Gap of a valence-bond solid of spins 3, 5/2 and 7/2

An infinite chain repeats the sites A, B, C, of spins 3, 5/2, 7/2. H = Σhᵢ has P(9/2) + 3P(11/2) on AB, P(4) + 3P(5) + 9P(6) on BC and P(7/2) + 3P(9/2) + 9P(11/2) + 27P(13/2) on CA, where P(J) projects two neighbours on total spin J. Bound the bulk gap Δ.

All bounds are rounded outwards (lower ones down, upper ones up). The percentage width comes from the printed bounds, as does the percentage after “at least”, which is rounded down.

The ground state Ω has n = 2, 3, 4 spin-½ singlets on AB, BC, CA, which caps J at 7/2, 3, 5/2, and is unique by the AKLT argument. With x = Sᵢ·Sᵢ₊₁:
AB: J = 1/2, 3/2, 5/2, 7/2, 9/2, 11/2 has x = −10, −17/2, −6, −5/2, 2, 15/2, so h = −(x + 10)(2x + 17)(x + 6)(2x + 5)(32x − 339)/4989600
BC: J = 1, 2, 3, 4, 5, 6 has x = −45/4, −37/4, −25/4, −9/4, 11/4, 35/4
CA: J = 1/2, 3/2, 5/2, 7/2, 9/2, 11/2, 13/2 has x = −27/2, −12, −19/2, −6, −3/2, 4, 21/2

Upper bounds. The single mode ΣuᵢSᵢᶻΩ is orthogonal to Ω. Sᵢᶻ raises a bond's total spin J by at most 1, so the bond costs K|uᵢ − uᵢ₊₁|², with K the product of the top J's probability, the mean squared matrix element and the first penalty. Correlations are ⟨SᵢᶻSⱼᶻ⟩ = (Sᵢ+1)(Sⱼ+1)/3 times −n/(n+2) for each bond between.
bond | J: probability | squared element | K | −n/(n+2)
AB | 1/2: 1/5, 3/2: 8/25, 5/2: 54/175, 7/2: 6/35 | 7/2 → 9/2: 55/54 | 11/63 | −1/2
BC | 1: 2/5, 2: 2/5, 3: 1/5 | 3 → 4: 165/112 | 33/112 | −3/5
CA | 1/2: 5/14, 3/2: 3/7, 5/2: 3/14 | 5/2 → 7/2: 44/21 | 22/49 | −2/3
For uᵢ = (−1)ⁱ a cell has energy 6479/1764 and squared norm 115/2, so Δ ≤ 0.0639. Multiplying uᵢ by 3, 4, 2 on A, B, C changes these to 53603/1764 and 2909/6, so Δ ≤ 0.0627. Optimizing a plane wave that alters Ω's matrix-product tensors on 1, 2 sites (35, 211 parameters, 0.2 s) gives Δ ≤ 0.0627, 0.0415 at a phase per cell of π. On 1 site, waves with Sᶻ = 0, 1, 2 give 0.0627, 0.0627, 0.181.

On three sites the penalized spins of the two bonds overlap by 6j symbols. The lowest sectors of h₁ + h₂ with several states in which both bonds can be penalized:
sites | total spin | bond spins | overlaps | least nonzero level
ABC | 3 | 9/2,11/2 × 4,5,6 | [[74√3/231,43√22/924,√910/924], [√195/77,√1430/924,√14/924]] | 0.3958
ABC | 4 | 9/2,11/2 × 4,5,6 | [[6√65/77,109√110/2772,5√70/396], [5√273/231,5√462/924,√6/132]] | 0.1836
ABC | 5 | 9/2,11/2 × 4,5,6 | [[29√210/924,√385/33,5√10/66], [5√6/22,5√11/66,√14/66]] | 0.04926
ABC | 6 | 9/2,11/2 × 4,5,6 | [[−√6/132,3√22/22,√210/33], [2√15/11,2√55/33,√21/33]] | 2904E⁴ − 49368E³ + 253259E² − 441261E + 175252 = 0, E = 0.5560
BCA | 1 | 4 × 7/2 | [[√5/7]] | 49E² − 98E + 44 = 0, E = (7 − √5)/7
BCA | 2 | 4,5 × 7/2,9/2 | [[17√15/105,√30/21], [8√10/105,√5/42]] | 0.2985
BCA | 3 | 4,5,6 × 7/2,9/2,11/2 | [[13√330/462,74√3/231,√195/77], [5√5/21,43√22/924,√1430/924], [√1001/231,√910/924,√14/924]] | 0.06422
BCA | 4 | 4,5,6 × 7/2,9/2,11/2,13/2 | [[−43√30/2310,179√15/1155,17√105/385,√42/66], [47√2145/3465,101√4290/13860,167√30030/180180,√3003/2574], [√1365/99,√2730/396,7√390/5148,√39/2574]] | 0.4827
CAB | 2 | 7/2,9/2 × 9/2,11/2 | [[47√22/462,√(8/693)], [10√11/231,√77/462]] | 0.5031
CAB | 3 | 7/2,9/2,11/2 × 9/2,11/2 | [[2√110/33,4√286/231], [85/231,5√65/462], [5√65/462,1/77]] | 0.2274
CAB | 4 | 7/2,9/2,11/2,13/2 × 9/2,11/2 | [[38√78/693,4√910/231], [65√39/693,5√455/462], [277√273/18018,√65/143], [√2730/1287,√26/858]] | 0.05642
CAB | 5 | 7/2,9/2,11/2,13/2 × 9/2,11/2 | [[−√182/462,2√130/33], [20/33,5√35/66], [31√182/858,2√130/143], [√390/143,√546/858]] | 0.5486
Over all sectors, listed or not, the nonzero levels are at least 0.0492 on ABC; 0.0642 on BCA; 0.0564 on CAB. As H² ≥ Σ(hᵢ + hᵢ₊₁)² − Σhᵢ², and h² is at most its largest weight times h, H² ≥ γH holds with γ, set by CA, equal to 0.0642 + 0.0564 − 27, which is not positive.

Lower bounds. Let εₘ be the least nonzero level of m consecutive terms with open ends. Terms more than 1 apart commute, so their products are ≥ 0, and ‖h‖ ≤ 27. Squaring the block and adding its translates, as Knabe did, then gives Δ ≥ (mεₘ − 27)/(m − 1), which no length below makes positive. More flexibly, a semidefinite program makes Σᵢⱼhᵢhⱼ/(m − |i − j|) − γΣhᵢ/m + Y⊗1 − 1⊗Y ≥ 0 on the block, where Y acts on the excited states of m − 1 terms, within each total spin. Over all translates Y cancels and only distant products are missing, so H² ≥ γH and Δ ≥ γ.
m | largest matrix | εₘ ≥ | its total spin and sites | unknowns in Y | γ | seconds
2 | 6 | 0.0492 | 5, ABC | 9 | fails (≈ −1.4) | 0.1
3 | 34 | 0.0474 | 3/2, CABC | 252 | fails (≈ −0.13) | 0.8
4 | 198 | 0.0463 | 9/2, ABCAB | 8119 | 0.0291 | 118

What mattered at m = 4. Each version of that inequality is limited by a worst block state (uncertified), whose products at distance 0, 1, … add up to about the best γ, in units of its energy. With Y = 0 it has 15, 31, 34, 20% of its energy on successive terms, whereas Y forces equal shares, on average over where the block starts.
version | % of its energy in the leading parts of h | products by distance | γ
Y = 0 | CA(7/2): 30, BC(4): 29, AB(9/2): 27, CA(9/2): 6, the rest: 8 | 1.299, −1.791, 0.220, 0.002 | none
no products beyond distance 1 | AB(9/2): 27, BC(4): 26, CA(7/2): 25, CA(9/2): 8, the rest: 14 | 1.484, −1.923 | none
full | CA(7/2): 31, BC(4): 30, AB(9/2): 29, CA(9/2): 4, the rest: 6 | 1.2183, −1.4206, 0.2285, 0.0030 | 0.0291

So 0.0291 ≤ Δ ≤ 0.0415, a width of 30% of the upper bound. The bound from the best explicit u above is too high by at least 51%.